The monomer–dimer gas on a three-dimensional net with coordination 5, 6 and 7

The infinite net has sites A, B and C in each cell (r₁,r₂,r₃). The bonds are A–A(0,1,0), A–B, A–B(0,−1,−1), A–C, A–C(0,−1,−1), B–B(0,0,1), B–C(−1,0,0), C–C(0,1,0), C–C(0,0,1) and their translates, where a bare letter means cell 0. Dimers cover bonds, no two sharing a site, with activity z = 1. Bound the pressure p = lim (ln Z)/N per site.

Bounds are rounded outwards (lower ones down, upper ones up), and the gaps between them come from the printed numbers.

By Heilmann–Lieb the matching polynomial's roots are real, with squares x ≤ 4(7 − 1) = 24. So p is the mean of g(x) = ½ ln(1 + x), whose derivatives alternate in sign. By Godsil, ⟨xᵏ⟩ counts closed walks of length 2k on the tree of self-avoiding paths.

From A, the paths of 1, 2, … steps number 6, 30, 154, 774, 3890, and the closed walks of 2, 4, … steps 6, 6² + 2×5 + 2×4 + 2×6 = 66, 6³ + 2×6×30 + 2×5² + 2×4² + 2×6² + 154 = 884, then 13126 and 207836.
From B, the paths of 1, 2, … steps number 5, 24, 126, 648, 3264, and the closed walks of 2, 4, … steps 5, 5² + 2×5 + 2×4 + 6 = 49, 5³ + 2×5×24 + 2×5² + 2×4² + 6² + 126 = 609, then 8605 and 131737.
From C, the paths of 1, 2, … steps number 7, 38, 194, 944, 4656, and the closed walks of 2, 4, … steps 7, 7² + 2×5 + 4 + 4×6 = 87, 7³ + 2×7×38 + 2×5² + 4² + 4×6² + 194 = 1279, then 20383 and 340655.
With nine rings of 4 bonds per cell, the mean first departs from that on the tree of all non-reversing paths at k = 4: 14062 − 8×9/3 = 14038.

For k = 0, 1, …, the moments mₖ = ⟨xᵏ⟩ begin 1, 6, 202/3, 924, 14038, 680228/3, 11442208/3, 198068896/3. The means of (24 − x)xᵏ begin 18, 230/3, 692, 8138, 330508/3, 4883264/3.

A Gauss, Radau or Lobatto rule replaces the spectrum by a few weighted nodes with the same moments up to order K, fixing none, one or both ends of x's range as nodes. The others are the roots of a polynomial that is orthogonal under the weight which vanishes at those ends. The rule integrates a Hermite interpolant of g, whose remainder has one sign, so rules with a node at 0 give lower bounds and the others upper bounds.
K = 1: Lobatto gives (3/4) g(0) + (1/4) g(24), so p ≥ 0.402.
   Gauss gives g(6), so p ≤ 0.973.
K = 2: Radau gives (47/101) g(0) + (54/101) g(101/9), so p ≥ 0.669.
   Radau gives (486/533) g(115/27) + (47/533) g(24) ≈ 0.757 + 0.142, so p ≤ 0.899.
K = 3: Lobatto gives 0.3961 g(0) + 0.5672 g(1038/115) + 0.03667 g(24) ≈ 0 + 0.6538 + 0.0590, so p ≥ 0.712.
   Gauss, from the roots of 141x² − 2340x + 4546, gives 0.68988 g(2.2470) + 0.3101 g(14.35) ≈ 0.4062 + 0.4235, so p ≤ 0.830.
K = 4: Radau, from the roots of 2273x² − 49527x + 205761, gives 0.2996 g(0) + 0.5038 g(5.587) + 0.1966 g(16.20) ≈ 0 + 0.4749 + 0.2797, so p ≥ 0.754.
   Radau, from the roots of 14801x² − 210219x + 326361, gives 0.6210 g(1.774) + 0.3628 g(12.43) + 0.01620 g(24) ≈ 0.3168 + 0.4712 + 0.0261, so p ≤ 0.815.
K = 5: Lobatto, from the roots of 326361x² − 6333344x + 22522803, gives 0.2695 g(0) + 0.4805 g(4.689) + 0.2427 g(14.72) + 0.007299 g(24) ≈ 0 + 0.4177 + 0.3343 + 0.0117, so p ≥ 0.763.
   Gauss, from the roots of 184943x³ − 4983450x² + 32568771x − 30747658, gives 0.4988 g(1.132) + 0.3670 g(8.468) + 0.1342 g(17.35) ≈ 0.1888 + 0.4125 + 0.1952, so p ≤ 0.797.

Gaps are relative to the last row's midpoint, p ≈ 0.782, and K = 9 is skipped.
K | p ≥ | p ≤ | gap/p
6 | 0.774 | 0.793 | 2.4%
7 | 0.776 | 0.788 | 1.5%
8 | 0.7798 | 0.7858 | 0.77%
10 | 0.7816 | 0.7837 | 0.27%
11 | 0.7818 | 0.7831 | 0.17%
These rules and 11 exact moments took 6 s. The Mayer series begins 3 − 101/6 + 154 − 7019/4 ≈ −1615, with growing terms. At K = 8, knowing only x ≤ 48 gives p ≤ 0.7865, and having no ceiling p ≤ 0.7871, which multiply the gap by 1.1 and 1.2.

The covered share of the sites is ρ = ⟨zx/(1 + zx)⟩. Its derivatives in x alternate too, and the rules without the top node are Padé approximants. These are the first few.
ρ ≤ 6z/(1 + 6z) ≤ 0.8572
ρ ≥ 54z/(9 + 101z) ≥ 0.4909
ρ ≤ (846z + 4546z²)/(141 + 2340z + 4546z²) ≤ 0.7674
ρ ≥ (40914z + 432340z²)/(6819 + 148581z + 617283z²) ≥ 0.6124
ρ ≤ (3328974z + 52343614z² + 92242974z³)/(554829 + 14950350z + 97706313z² + 92242974z³) ≤ 0.7200
K = 11 gives 0.6784 ≤ ρ ≤ 0.6848. The Bethe approximation, which ignores rings, gives p ≈ 0.7818, and that is not excluded by the bounds.